Raising a lower bound for paired electrons, a few operators at a time: 8 electrons in 7 orbitals of pyrrolidine

Pyrrolidine (C₄H₉N, SMILES C1CCNC1, with its heavy atoms numbered from the left). Bond lengths in Å: C3–N, N–C5 1.45; C3–H10 1.09. We keep 8 electrons in 7 localized RHF/6-31G* orbitals, and freeze the other 32. Filled in the mean field: 1 = σ(C3–N), 2 = σ(N–C5), 3 = σ(C3–H10), 4 = sp(N). Empty: 5 = σ*(C3–N), 6 = σ*(N–C5), 7 = σ*(C3–H10).

We keep only the states in which every orbital is empty or holds a pair (seniority zero), so that each orbital is a pseudospin. Let b_p remove the pair from orbital p, and n_p = b_p†b_p. Operators on different orbitals commute, b_p b_p = 0 and b_p b_p† = 1 − n_p. Then H = Σ ε_p n_p + Σ_(p<q) [V_pq n_p n_q + K_pq (b_p†b_q + b_q†b_p)], where ε is the energy of a pair, V the repulsion of two pairs and K the exchange integral. It is defined by these rounded values, in millihartree, and any others are zero.
ε1 = −7776, ε2 = −7146, ε3 = −5558, ε4 = −6703, ε5 = −5772, ε6 = −5001, ε7 = −3889
V12 = 1856, V13 = 1560, V14 = 2006, V15 = 2346, V16 = 1763, V17 = 1601, V23 = 930, V24 = 2006, V25 = 1763, V26 = 2346, V27 = 960, V34 = 1040, V35 = 1668, V36 = 897, V37 = 2256, V45 = 1929, V46 = 1929, V47 = 1046, V56 = 1683, V57 = 1715, V67 = 923
K12 = 23, K13 = 13, K14 = 36, K15 = 167, K16 = 19, K17 = 15, K23 = 1, K24 = 36, K25 = 19, K26 = 167, K27 = 2, K34 = 1, K35 = 23, K36 = 2, K37 = 158, K45 = 30, K46 = 30, K47 = 1, K56 = 19, K57 = 24, K67 = 1

E₀ is the lowest energy of this H for 4 pairs. Leaving out states can only raise the energy, so a lower bound for this H is not one for the whole active space. ⟨H⟩ is linear in the moments, the expectation values of normal-ordered products. As H is real, we can take the state to be real, so that a product and its adjoint have the same moment. Minimizing ⟨H⟩ over all values of the moments that meet a chosen set of necessary conditions is a semidefinite program, and gives a lower bound (the moment or sum-of-squares hierarchy, or bootstrap).

The conditions that we impose are:
- Products of occupations have the moments of some probability distribution over determinants with 4 pairs. Any other moment has the box bounds ±0.5.
- The square O†O has ⟨O†O⟩ ≥ 0 for every real combination O of the operators in a chosen basis, so that their moment matrix ⟨A†B⟩ is positive semidefinite. The basis can hold products of b, b† and n on up to two orbitals. The matrix has a block for each change in the number of pairs: b (with nb), b† (with nb†), b†b (with 1, n and nn), bb and b†b†. A moment enters the program when it first appears in H or in a condition, so a larger basis can bring new unknowns. So we test a candidate on the known part of its matrix, leaving out the operators whose products with it are new moments.

This H is small enough to diagonalize, so we do that first. To make a trial state, we take the main kets of the exact lowest state, and optimize and round their amplitudes. This trial state, which we don't normalize, gives an upper bound. Its kets list the orbitals that hold a pair.
ψ = 500|1 2 3 4⟩ − 45|1 2 4 7⟩ − 42|2 3 4 5⟩ − 42|1 3 4 6⟩ − 8|1 2 3 5⟩ − 8|1 2 3 6⟩ − 4|1 2 4 5⟩ + 4|3 4 5 6⟩ + 4|2 4 5 7⟩ + 4|1 4 6 7⟩ − 3|1 3 4 5⟩ − 3|2 3 4 6⟩
Its energy is U ≈ −17828.845, and its correlation energy, counted from its first ket, is 44. The orbitals hold 1.99, 1.99, 1.98, 2.00, 0.01, 0.01 and 0.02 electrons. By the gap we mean U minus the lower bound, and by a gain or loss a rise or fall of the lower bound. We also use E₀ to judge our progress and decide when to stop.

We start with these operators in the basis:
Block b†: b1†, b2†, b3†, b4†, b5†, b6†, b7†
The bound is then −17865.9.

At each step we look for single operators or small groups that would rule out the current minimizer, and shortlist them, mainly by cheap estimates that use ψ. We try each candidate by solving again, and keep the one that raises the bound most per operator. Those that we show or work through are picked afterwards: the winner, and a sample that favours large gains and violations. Choices are made before rounding, and ties or very near ties are broken arbitrarily. Gains, losses and computed bounds follow from the rounded gaps, so a very small gain or loss shows as zero. Moments, matrix entries, weights and other diagnostics are each rounded from unrounded values, so they can disagree in the last digits, or show as zero when small. Numbers are computed in floating point unless they are called proved. Proved bounds are rounded outwards, and the windows between them come from the printed numbers, as do percentages. By the minimizer we mean the optimal moments, taken near their analytic centre if they aren't unique.

In tables, O combines the new operators, and perhaps some already in the basis, so that its square has a negative average at the minimizer.

Step 1. The gap is 37.1. We try 20 candidates, and show 8.
The off-diagonal moments that lower the minimizer's energy most, relative to ψ, are ⟨b5†b7⟩ = −0.5 (0.00 in ψ; coefficient 48 in ⟨H⟩, counting every term with this moment) and ⟨b5†b6⟩ = −0.5 (0.00 in ψ; coefficient 38 in ⟨H⟩).
add | O | ⟨O†O⟩ | in ψ | gain
1, b5†b6, b7†b5 | b5†b6 + b7†b5 + 0.7 | −0.90 | 0.51 | 31.6
b7†b5, n7 | b7†b5 + n7 | −1.0 | 0.02 | 20.4
b5, b6, b7 | b5 + b6 + b7 | −3.0 | 0.03 | 36.2
b5, b7 | b5 + b7 | −1.0 | 0.02 | 20.4
n5b7† | n5b7† + 0.4 b5† | −0.24 | 0.17 | 17.1
n5b7†, n7b5† | n5b7† + n7b5† | −1.0 | 0.02 | 20.4
n7b5† | n7b5† + 0.4 b7† | −0.23 | 0.17 | 16.8
n6b7† | n6b7† + 0.4 b6† | −0.23 | 0.17 | 0.4
We keep n5b7†.

The dual solution is a certificate: it writes ⟨H⟩ as the bound plus nonnegative terms, such as weighted squares. A term's slack is its value in ψ, so the slacks add up to the gap and show where the bound, or ψ, falls short. In a tight certificate, an operator's square can therefore have a large weight only if the operator nearly annihilates ψ. A certificate's split into squares isn't unique, so squares that we quote in different places can come from different splits.

Step 2. The gap is 19.97. We try 23 candidates, and show 10.
Terms with most slack, taking at most one from each block: 30(0.5 + ⟨b5†b6⟩) has 15; the square of n5b7† + 0.59 b1† + 0.22 b3† + 0.15 b5† + … with weight 212 has 3.7.
(a) The minimizer has ⟨b5†b6⟩ = −0.5 (0.00 in ψ; coefficient 38 in ⟨H⟩), ⟨n6⟩ = 0.01 and ⟨n5n6⟩ = 0. For O = n6b5† + 0.4 b6†,
⟨O†O⟩ = [⟨n6⟩ − ⟨n5n6⟩] + 0.16[1 − ⟨n6⟩] + 0.8⟨b5†b6⟩ = 0.01 + 0.16 − 0.40 = −0.23, against 0.17 in ψ.
Adding n6b5† would bring in 5 new moments, and constrain ⟨b5†b6⟩, whose box-bound term has slack 15.3. It gains 12.92.
(b) The minimizer has ⟨n5⟩ = 0.01. For O = n5b6† + n6b5†,
⟨O†O⟩ = [⟨n5⟩ − ⟨n5n6⟩] + [⟨n6⟩ − ⟨n5n6⟩] + 2⟨b5†b6⟩ = 0.01 + 0.01 − 1.00 = −0.98, against 0.02 in ψ.
Adding n5b6† and n6b5† would bring in 9 new moments, and constrain ⟨b5†b6⟩, whose box-bound term has slack 15.3. They gain 14.99, and separately they gain 12.21 and 12.92.
(c) For O = b5 + b6,
⟨O†O⟩ = ⟨n5⟩ + ⟨n6⟩ + 2⟨b5†b6⟩ = 0.01 + 0.01 − 1.00 = −0.98, against 0.02 in ψ.
Adding b5 and b6 would constrain ⟨b5†b6⟩, whose box-bound term has slack 15.3. They gain 14.99.
Gains from other candidates: n5 and b5†b6 → 14.99; b5, b6 and b7 → 19.02; n5b6† → 12.21; n7b5† → 3.27; n6b7† → 0.47; n6b7† and n7b6† → 0.89; n7b6† → 0.87.
We keep n6b5†.

If a square averages to −v at the minimizer, forcing it up to zero should raise the bound by about kv²/2, where k is its stiffness. A new operator often gains more than that, since it allows other squares too. One extra solve gives the stiffness of every square: 1/k = gᵀ(∇²Φ)⁻¹g, where g is the gradient of that average with respect to the independent moments, and Φ = −μ Σ log det is the interior-point solver's barrier, summed over the blocks and scalar inequalities, at the central path's point with μ = gap/200. These estimates can be a poor guide, so we leave them out at steps where box bounds account for much of the gap, and out of a step's table, or its set of worked examples, if that has an estimate far above the gap.

Step 3. The gap is 7.05. We try 25 candidates, and show 7.
(a) The minimizer has ⟨b6†b7⟩ = −0.33 (0.00 in ψ; coefficient 2 in ⟨H⟩), ⟨n6⟩ = 0.01, ⟨n7⟩ = 0.01 and ⟨n6n7⟩ = 0.01. For O = n6b7† + n7b6†,
⟨O†O⟩ = [⟨n6⟩ − ⟨n6n7⟩] + [⟨n7⟩ − ⟨n6n7⟩] + 2⟨b6†b7⟩ = 0.00 + 0.00 − 0.66 = −0.66, against 0.015 in ψ.
Adding n6b7† and n7b6† would bring in 9 new moments, and give the enlarged matrix the lowest eigenvalue −0.43, whose eigenvector's square has stiffness 1.7, which suggests a gain of 0.16. They gain 0.18, and separately they gain 0.17 and 0.13. The new minimizer satisfies this square mainly by moving ⟨b6†b7⟩ from −0.33 to 0.00.
(b) The minimizer has ⟨b5†b7⟩ = −0.10 (0.00 in ψ; coefficient 48 in ⟨H⟩), ⟨n5⟩ = 0.01 and ⟨n5n7⟩ = 0. For O = n5b7† + n7b5†,
⟨O†O⟩ = [⟨n5⟩ − ⟨n5n7⟩] + [⟨n7⟩ − ⟨n5n7⟩] + 2⟨b5†b7⟩ = 0.010 + 0.010 − 0.200 = −0.180, against 0.017 in ψ.
Adding n7b5† would bring in 5 new moments, and give eigenvalue −0.10 and stiffness 2800, so we expect 14, except that a gain can't exceed the gap. It gains 3.39.
Gains from other candidates: n5, b5†b6 and b5†b7 → 6.01; n5 and b5†b7 → 3.29; b5 and b7 → 3.29; n5b6† → 2.07; b1b5 and b5b7 → 2.66.
We keep n7b5†. The new certificate has n7b5† in the square of n5b7† + 0.91 n7b5† − 0.22 n6b5† + …, with weight 23, and its cross terms with n7b5† supply 41 of the coefficient 48 of ⟨b5†b7⟩ in ⟨H⟩.

Step 4. The gap is 3.66. We try 25 candidates, and show 7.
Terms with most slack: the square of n6b5† + 0.63 b2† + 0.35 b1† + 0.19 b4† + … with weight 146 has 3.0.
(a) The minimizer has ⟨b5†b6⟩ = −0.09 (0.00 in ψ; coefficient 38 in ⟨H⟩), ⟨n5⟩ = 0.01, ⟨n6⟩ = 0.01 and ⟨n5n6⟩ = 0. For O = b6†b5 + n6,
⟨O†O⟩ = [⟨n5⟩ − ⟨n5n6⟩] + ⟨n6⟩ + 2⟨b5†b6⟩ = 0.010 + 0.010 − 0.180 = −0.160, against 0.017 in ψ.
Adding b6†b5 and n6 would give eigenvalue −0.080 and stiffness 1900, so we expect 6.1, except that a gain can't exceed the gap. They gain 2.18.
(b) The minimizer has ⟨b6†b7⟩ = −0.35 (0.00 in ψ; coefficient 2 in ⟨H⟩), ⟨n7⟩ = 0.01 and ⟨n6n7⟩ = 0. For O = n6b7† + n7b6†,
⟨O†O⟩ = [⟨n6⟩ − ⟨n6n7⟩] + [⟨n7⟩ − ⟨n6n7⟩] + 2⟨b6†b7⟩ = 0.01 + 0.01 − 0.70 = −0.68, against 0.015 in ψ.
Adding n6b7† and n7b6† would bring in 8 new moments, and give eigenvalue −0.45 and stiffness 1.5, so we expect 0.15. They gain 0.18, and separately they gain 0.18 and 0.10.
(c) For O = n5b6† + n6b5†,
⟨O†O⟩ = [⟨n5⟩ − ⟨n5n6⟩] + [⟨n6⟩ − ⟨n5n6⟩] + 2⟨b5†b6⟩ = 0.010 + 0.010 − 0.180 = −0.160, against 0.017 in ψ.
Adding n5b6† would bring in 4 new moments, and give eigenvalue −0.090 and stiffness 320, so we expect 1.3. It gains 2.18.
Gains from other candidates: n5 and b5†b6 → 2.18; b5 and b6 → 2.18; n6b7† → 0.18; n7b6† → 0.10.
We keep n5b6†. The new certificate has n5b6† in the square of n6b5† + 0.96 n5b6†, with weight 16, and its cross terms with n5b6† supply 31 of the coefficient 38 of ⟨b5†b6⟩ in ⟨H⟩.

Step 5. The gap is 1.477. We try 23 candidates, and show 7.
Terms with most slack: 1.0(0.5 + ⟨b6†b7⟩) has 0.52; the square of b3† + 0.76 n5b7† + 0.75 n7b5† + 0.72 b4† + … with weight 34 has 0.36.
(a) The minimizer has ⟨b6†b7⟩ = −0.5 (0.00 in ψ; coefficient 2 in ⟨H⟩), ⟨n6⟩ = 0.01 and ⟨n6n7⟩ = 0.01. For O = n6b7† + 0.4 b6†,
⟨O†O⟩ = [⟨n6⟩ − ⟨n6n7⟩] + 0.16[1 − ⟨n6⟩] + 0.8⟨b6†b7⟩ = 0.00 + 0.16 − 0.40 = −0.24, against 0.17 in ψ.
Adding n6b7† would bring in 4 new moments. It gains 0.462.
(b) The minimizer has ⟨n7⟩ = 0.01, ⟨n5n6⟩ = 0, ⟨n5n7⟩ = 0 and ⟨n5b6†b7⟩ = 0.01. For O = b5†b6 + b5†b7,
⟨O†O⟩ = [⟨n6⟩ − ⟨n5n6⟩] + [⟨n7⟩ − ⟨n5n7⟩] + 2[⟨b6†b7⟩ − ⟨n5b6†b7⟩] = 0.01 + 0.01 − 1.02 = −1.00, against 0.02 in ψ.
Adding b5†b6 and b5†b7 gains 0.521.
Gains from other candidates: the constant, n6 and b6†b7 → 0.519; b7†b6 and n7 → 0.521; b6 and b7 → 0.514; n6b7† and n7b6† → 0.543; n7b6† → 0.457.
We keep n6b7†.

Step 6. The gap is 1.015. We try 22 candidates, and show 7.
(a) The minimizer has ⟨b5†b7⟩ = −0.0082 (0.001 in ψ; coefficient 48 in ⟨H⟩), ⟨n3⟩ = 0.99, ⟨n5⟩ = 0.008, ⟨n7⟩ = 0.008, ⟨b3†b5⟩ = −0.012 and ⟨b3†b7⟩ = −0.090. For O = b7 + 0.7 b5 + 0.1 b3,
⟨O†O⟩ = ⟨n7⟩ + 0.49⟨n5⟩ + 0.01⟨n3⟩ + 1.4⟨b5†b7⟩ + 0.2⟨b3†b7⟩ + 0.14⟨b3†b5⟩ = 0.0080 + 0.0039 + 0.0099 − 0.0115 − 0.0180 − 0.0017 = −0.0094, against 0.0036 in ψ.
Adding b3, b5 and b7 would give eigenvalue −0.0059 and stiffness 100000, so we expect 1.7, except that a gain can't exceed the gap. They gain 0.333.
(b) The minimizer has ⟨b5†b6⟩ = −0.008 (0.001 in ψ; coefficient 38 in ⟨H⟩). For A = n6, B = b6†b5 and C = b6†b2,
⟨A†A⟩ = ⟨n6⟩ = 0.0074
⟨A†B⟩ = ⟨b5†b6⟩ = −0.0077, ⟨B†B⟩ = ⟨n5⟩ − ⟨n5n6⟩ = 0.008
⟨A†C⟩ = ⟨b2†b6⟩ = −0.085, ⟨B†C⟩ = ⟨b2†b5⟩ − ⟨n6b2†b5⟩ = −0.008, ⟨C†C⟩ = ⟨n2⟩ − ⟨n2n6⟩ = 0.99
So O = A + 0.6B + 0.1C has ⟨O†O⟩ = −0.0070, against 0.0040 in ψ.
Adding b6†b2, b6†b5 and n6 would give eigenvalue −0.0052 and stiffness 100000, so we expect 1.4, except that a gain can't exceed the gap. They gain 0.200.
(c) The minimizer has ⟨b6†b7⟩ = −0.09 (0.00 in ψ; coefficient 2 in ⟨H⟩), ⟨n6⟩ = 0.01 and ⟨n6n7⟩ = 0. For O = n6b7† + n7b6†,
⟨O†O⟩ = [⟨n6⟩ − ⟨n6n7⟩] + [⟨n7⟩ − ⟨n6n7⟩] + 2⟨b6†b7⟩ = 0.010 + 0.008 − 0.180 = −0.162, against 0.015 in ψ.
Adding n7b6† would bring in 4 new moments, and give eigenvalue −0.083 and stiffness 110, so we expect 0.38. It gains 0.081.
Gains from other candidates: b5†b3, n5 and b5†b7 → 0.325; b5†b6 and b5†b7 → 0.079; b7†b3, b7†b5 and n7 → 0.333; n2b7† → 0.073.
We keep b3, b5 and b7. To see why b7 and b3 go together, note that b7|1 2 4 7⟩ = b3|1 2 3 4⟩. These kets have amplitudes −45 and 500 in ψ, so they cancel in b7 + 0.09 b3. Its square averages to 0.000006 in ψ, against 0.0080 for b7 alone. The new certificate has b3 in the square of b7 + 0.15 b5 + 0.09 b3, with weight 144.

Step 7. The gap is 0.682. We try 31 candidates, and show 11.
(a) The minimizer has ⟨b3†b5⟩ = −0.012 (−0.008 in ψ; coefficient 46 in ⟨H⟩). For A = b3†, B = n7b3† and C = b5†,
⟨A†A⟩ = 1 − ⟨n3⟩ = 0.00809
⟨A†B⟩ = ⟨n7⟩ − ⟨n3n7⟩ = 0.008092, ⟨B†B⟩ = ⟨n7⟩ − ⟨n3n7⟩ = 0.00809
⟨A†C⟩ = ⟨b3†b5⟩ = −0.0123, ⟨B†C⟩ = ⟨n7b3†b5⟩ = −0.0001, ⟨C†C⟩ = 1 − ⟨n5⟩ = 0.99
So O = A − B + 0.01C has ⟨O†O⟩ = −0.00015, against 0.000005 in ψ.
Adding n7b3† would bring in 6 new moments, and give eigenvalue −0.000093 and stiffness 14000000, so we expect 0.061. It gains 0.082.
(b) The minimizer has ⟨b6†b7⟩ = −0.09 (0.00 in ψ; coefficient 2 in ⟨H⟩), ⟨n6⟩ = 0.01, ⟨n7⟩ = 0.01 and ⟨n6n7⟩ = 0. For O = n6b7† + n7b6†,
⟨O†O⟩ = [⟨n6⟩ − ⟨n6n7⟩] + [⟨n7⟩ − ⟨n6n7⟩] + 2⟨b6†b7⟩ = 0.010 + 0.010 − 0.180 = −0.160, against 0.015 in ψ.
Adding n7b6† would bring in 4 new moments, and give eigenvalue −0.087 and stiffness 89, so we expect 0.34. It gains 0.082.
Gains from other candidates: b6†b1, b6†b5 and n6 → 0.186; b7†b6 and n7 → 0.061; b2 → 0.005; b6 → 0.066; n6b2 and n6b7 → 0.090; n7b3 → 0.002; n6b1† → 0.003; n7b4† → 0.007; b2b6 and b6b7 → 0.040.
We keep n7b3†. The new certificate has n7b3† in the square of n7b3† − b3† + …, with weight 1224.

Step 8. The gap is 0.600. We try 31 candidates, and show 8.
(a) The minimizer has ⟨b5†b6⟩ = −0.008 (0.001 in ψ; coefficient 38 in ⟨H⟩). For A = n5, B = b5†b6 and C = b5†b1,
⟨A†A⟩ = ⟨n5⟩ = 0.0075
⟨A†B⟩ = ⟨b5†b6⟩ = −0.0076, ⟨B†B⟩ = ⟨n6⟩ − ⟨n5n6⟩ = 0.008
⟨A†C⟩ = ⟨b1†b5⟩ = −0.085, ⟨B†C⟩ = ⟨b1†b6⟩ − ⟨n5b1†b6⟩ = −0.008, ⟨C†C⟩ = ⟨n1⟩ − ⟨n1n5⟩ = 0.99
So O = A + 0.6B + 0.1C has ⟨O†O⟩ = −0.0068, against 0.0040 in ψ.
Adding b5†b1, n5 and b5†b6 would give eigenvalue −0.0051 and stiffness 120000, so we expect 1.6, except that a gain can't exceed the gap. They gain 0.189.
(b) The minimizer has ⟨b6†b7⟩ = −0.09 (0.00 in ψ; coefficient 2 in ⟨H⟩), ⟨n6⟩ = 0.01 and ⟨n7⟩ = 0.01. For O = b6 + b7,
⟨O†O⟩ = ⟨n6⟩ + ⟨n7⟩ + 2⟨b6†b7⟩ = 0.010 + 0.010 − 0.180 = −0.160, against 0.015 in ψ.
Adding b6 would give eigenvalue −0.084 and stiffness 100, so we expect 0.35. It gains 0.064.
(c) The minimizer has ⟨n6n7⟩ = 0. For O = n6b7† + n7b6†,
⟨O†O⟩ = [⟨n6⟩ − ⟨n6n7⟩] + [⟨n7⟩ − ⟨n6n7⟩] + 2⟨b6†b7⟩ = 0.010 + 0.010 − 0.180 = −0.160, against 0.015 in ψ.
Adding n7b6† would bring in the new moments ⟨n7b1†b6⟩, ⟨n7b2†b6⟩ and ⟨n7b4†b6⟩, and give eigenvalue −0.087 and stiffness 92, so we expect 0.35. It gains 0.084.
Gains from other candidates: n6 and b6†b7 → 0.061; b7†b6 and n7 → 0.061; n6b2 → 0.039; n2b7† → 0.040; b2b6 and b6b7 → 0.040.
We keep n7b6†.

Step 9. The gap is 0.516. We try 28 candidates, and show 10.
Terms with most slack: the square of b4† + 0.95 b1† + 0.57 b2† + 0.54 n5b6† + … with weight 50 has 0.28.
(a) The minimizer has ⟨b5†b6⟩ = −0.0075 (0.001 in ψ; coefficient 38 in ⟨H⟩), ⟨n1⟩ = 0.99, ⟨n2⟩ = 0.99, ⟨n5⟩ = 0.008, ⟨n6⟩ = 0.008, ⟨b1†b2⟩ = 0.00, ⟨b1†b5⟩ = −0.085, ⟨b1†b6⟩ = −0.008, ⟨b2†b5⟩ = −0.008 and ⟨b2†b6⟩ = −0.085. For O = b5 + b6 + 0.1 b1 + 0.1 b2,
⟨O†O⟩ = ⟨n5⟩ + ⟨n6⟩ + 0.01⟨n1⟩ + 0.01⟨n2⟩ + 2⟨b5†b6⟩ + 0.2⟨b1†b5⟩ + 0.2⟨b2†b5⟩ + 0.2⟨b1†b6⟩ + 0.2⟨b2†b6⟩ + 0.02⟨b1†b2⟩ = 0.0358 (diagonal) − 0.0522 (cross terms) = −0.0164, against 0.0013 in ψ.
Adding b1, b2 and b6 would give eigenvalue −0.011 and stiffness 1300, so we expect 0.079. They gain 0.297, and separately they gain 0.049, 0.001 and 0.007.
(b) The minimizer has ⟨n1n6⟩ = 0.0078 (0.0072 in ψ). For A = n6b1†, B = n5b6† and C = n1b6†,
⟨A†A⟩ = ⟨n6⟩ − ⟨n1n6⟩ = 0
⟨A†B⟩ = ⟨n5b1†b6⟩ = 0.00058, ⟨B†B⟩ = ⟨n5⟩ − ⟨n5n6⟩ = 0.007
⟨A†C⟩ = ⟨b1†b6⟩ = −0.0077, ⟨B†C⟩ = ⟨n1n5⟩ − ⟨n1n5n6⟩ = 0.000, ⟨C†C⟩ = ⟨n1⟩ − ⟨n1n6⟩ = 0.98
So O = A − 0.1B + 0.01C has ⟨O†O⟩ = −0.00010, against 0.00016 in ψ.
Adding n1b6† and n6b1† would bring in 14 new moments, and give eigenvalue −0.00038 and stiffness 420000, so we expect 0.030. They gain 0.064, and separately they gain 0.061 and 0.004.
Gains from other candidates: b5†b1, n5 and b5†b6 → 0.169; b5†b2, n5 and b5†b6 → 0.172; b6†b1, b6†b5 and n6 → 0.169; b1 → 0.049; b2 and b6 → 0.171; b6 → 0.007; n6b5 → 0.000; n6b7 → 0.002.
We keep b1, b2 and b6. Note that b5|2 3 4 5⟩ = b1|1 2 3 4⟩. These kets have amplitudes −42 and 500 in ψ, so they cancel in b5 + 0.084 b1. Its square averages to 0.00035 in ψ, against 0.0074 for b5 alone. The new certificate has b1 in the square of b7 + 0.32 b5 + 0.27 b6 + 0.03 b1 + …, with weight 157, and its cross terms with b1 supply 11 of the coefficient 30 of ⟨b1†b7⟩ in ⟨H⟩.

Step 10. The gap is 0.219. We try 28 candidates, and show 7.
Terms with most slack: the square of b1† + 0.33 b2† + 0.21 b4† − 0.15 n7b3† + … with weight 1671 has 0.06; 3.9⟨n1n3n4n6⟩ has 0.027; the square of b7 + 0.1 b5 + 0.09 b3 + 0.07 b6 + … with weight 625 has 0.022.
add | lowest eigenvector of the enlarged matrix | eigenvalue −v | eigenvector's square in ψ | k | kv²/2 | gain
b6†b3, b6†b7 | b6†b7 + 0.09 b6†b3 | −0.0072 | <0.00001 | 3500 | 0.091 | 0.028
b7†b2, b7†b6 | b7†b6 + 0.08 b7†b2 | −0.0068 | 0.00029 | 3500 | 0.081 | 0.026
b4 | 0.7 b5 + 0.7 b6 + 0.07 b1 + 0.022 b4 + … | −0.00050 | 0.000034 | 660000 | 0.083 | 0.016
n7b3 | 0.7 n7b3 + 0.6 b5 + 0.4 b6 + 0.05 b1 + … | −0.00021 | 0.00025 | 310000 | 0.007 | 0.006
n7b6 | 0.8 b6 − 0.5 n7b6 + 0.3 b5 + 0.07 b2 + … | −0.0047 | 0.00032 | 2700 | 0.030 | 0.027
n6b3† | 0.6 b3† − 0.6 n6b3† + 0.6 n7b3† + 0.1 b7† + … | −0.0072 | 0.00003 | 3500 | 0.091 | 0.035
b3†b6†, b6†b7† | b3†b6† + 0.09 b6†b7† | −0.0072 | 0.00007 | 3500 | 0.091 | 0.028
We keep n6b3†.

With 14 operators added, the bound is −17829.029 and the gap is 0.184. We stop here, because little is left to gain in this way.

Gains from completing one block: b†b → 0.087; b → 0.087; b† → 0.069; bb → 0.007; b†b† → 0.055.
Putting every allowed operator into the basis would leave a gap of 0.097.

To see which of the first 9 choices still matter, we take each out of the final basis in turn:
operators | gain when added | loss if removed now
n5b7† | 17.1 | 0.000
n6b5† | 12.92 | 0.007
n7b5† | 3.39 | 0.078
n5b6† | 2.18 | 0.000
n6b7† | 0.462 | 0.028
b3, b5, b7 | 0.333 | 0.686
n7b3† | 0.082 | 0.078
n7b6† | 0.084 | 0.001
b1, b2, b6 | 0.297 | 0.325

For a proof in whole numbers, we take the conditions that we chose, and leave out operators or split blocks wherever that loses little. We then search for whole numbers near their sum-of-squares certificate for 20⟨H⟩, by lattice reduction and simulated annealing. Each Gram matrix Z below is given by its lower triangle. It is positive semidefinite, since in Gaussian elimination every pivot is positive, and so Σ Z_AB ⟨A†B⟩ ≥ 0.

b7: 11790
b5: 425 661
b6: 11 315 556
b3: 1058 42 1 95
b1: 75 56 28 7 5
b2: 0 34 52 0 3 5
Pivots: 11790, 646, 403, 0.03, 0.05, 0.008

b3†: 45317
n6b3†: −33105 45221
b2†: 20 0 38522
b1†: 253 0 457 38477
b4†: 20 0 720 720 32703
n7b3†: −21156 9700 0 0 0 20394
n6b7†: −2892 3979 0 0 0 1008 368
b5†: 418 −290 346 3284 600 −190 −26 295
b6†: 21 18 3288 352 600 0 2 65 292
b7†: 2145 −2095 40 225 20 −43 −168 38 7 190
n6b5†: −78 368 0 0 0 77 33 0 0 0 19
n7b5†: −15 −77 0 0 0 205 −7 0 0 17 5 12
Pivots: 45317, 21037, 38522, 38469, 32676, 8942, 15, 0.09, 0.03, 0.02, 2.5, 2.8

Subtract the averages of all these from 20⟨H⟩. For example, these coefficients of 20⟨H⟩ split as follows:
⟨b1†b5⟩: 6680 = 112 (b) + 6568 (b†)
⟨b2†b6⟩: 6680 = 104 (b) + 6576 (b†)
⟨b3†b5⟩: 920 = 84 (b) + 836 (b†)
⟨b3†b7⟩: 6320 = 2116 (b) + 4204 (b†)
⟨b4†b5⟩: 1200 = 1200 (b†)
⟨b4†b6⟩: 1200 = 1200 (b†)
The part of the remainder that has only occupations is −155796 − 117048⟨n1⟩ − 104403⟨n2⟩ − 65938⟨n3⟩ − 101357⟨n4⟩ − 115806⟨n5⟩ − 79346⟨n6⟩ − 67474⟨n7⟩ + 37120⟨n1n2⟩ + 31200⟨n1n3⟩ + 40120⟨n1n4⟩ + 46920⟨n1n5⟩ + 35260⟨n1n6⟩ + 32020⟨n1n7⟩ + 18600⟨n2n3⟩ + 40120⟨n2n4⟩ + 35260⟨n2n5⟩ + 46920⟨n2n6⟩ + 19200⟨n2n7⟩ + 20800⟨n3n4⟩ + 33360⟨n3n5⟩ − 3049⟨n3n6⟩ + 23202⟨n3n7⟩ + 38580⟨n4n5⟩ + 38580⟨n4n6⟩ + 20920⟨n4n7⟩ + 33679⟨n5n6⟩ + 34312⟨n5n7⟩ − 918⟨n6n7⟩ + 19400⟨n3n6n7⟩ + 10⟨n5n6n7⟩.
Its lowest values on determinants are −356582 on n1n2n3n4, −356580 on n2n3n4n5, −356578 on n1n2n4n7, −356574 on n1n3n4n6, −356564 on n1n3n5n6 and −356531 on n1n2n3n5.
Every other moment cancels.
So E₀ ≥ −356582/20. The computed bound was −17829.029, so this shorter proof gives up 0.071.

With the trial state, we have proved −17829.100 ≤ E₀ ≤ −17828.845, a window of 0.255, or 0.58% of ψ's correlation energy. Our earlier diagonalization gave E₀ ≈ −17828.942, so the lower bound is off by 0.158 and the upper by 0.097.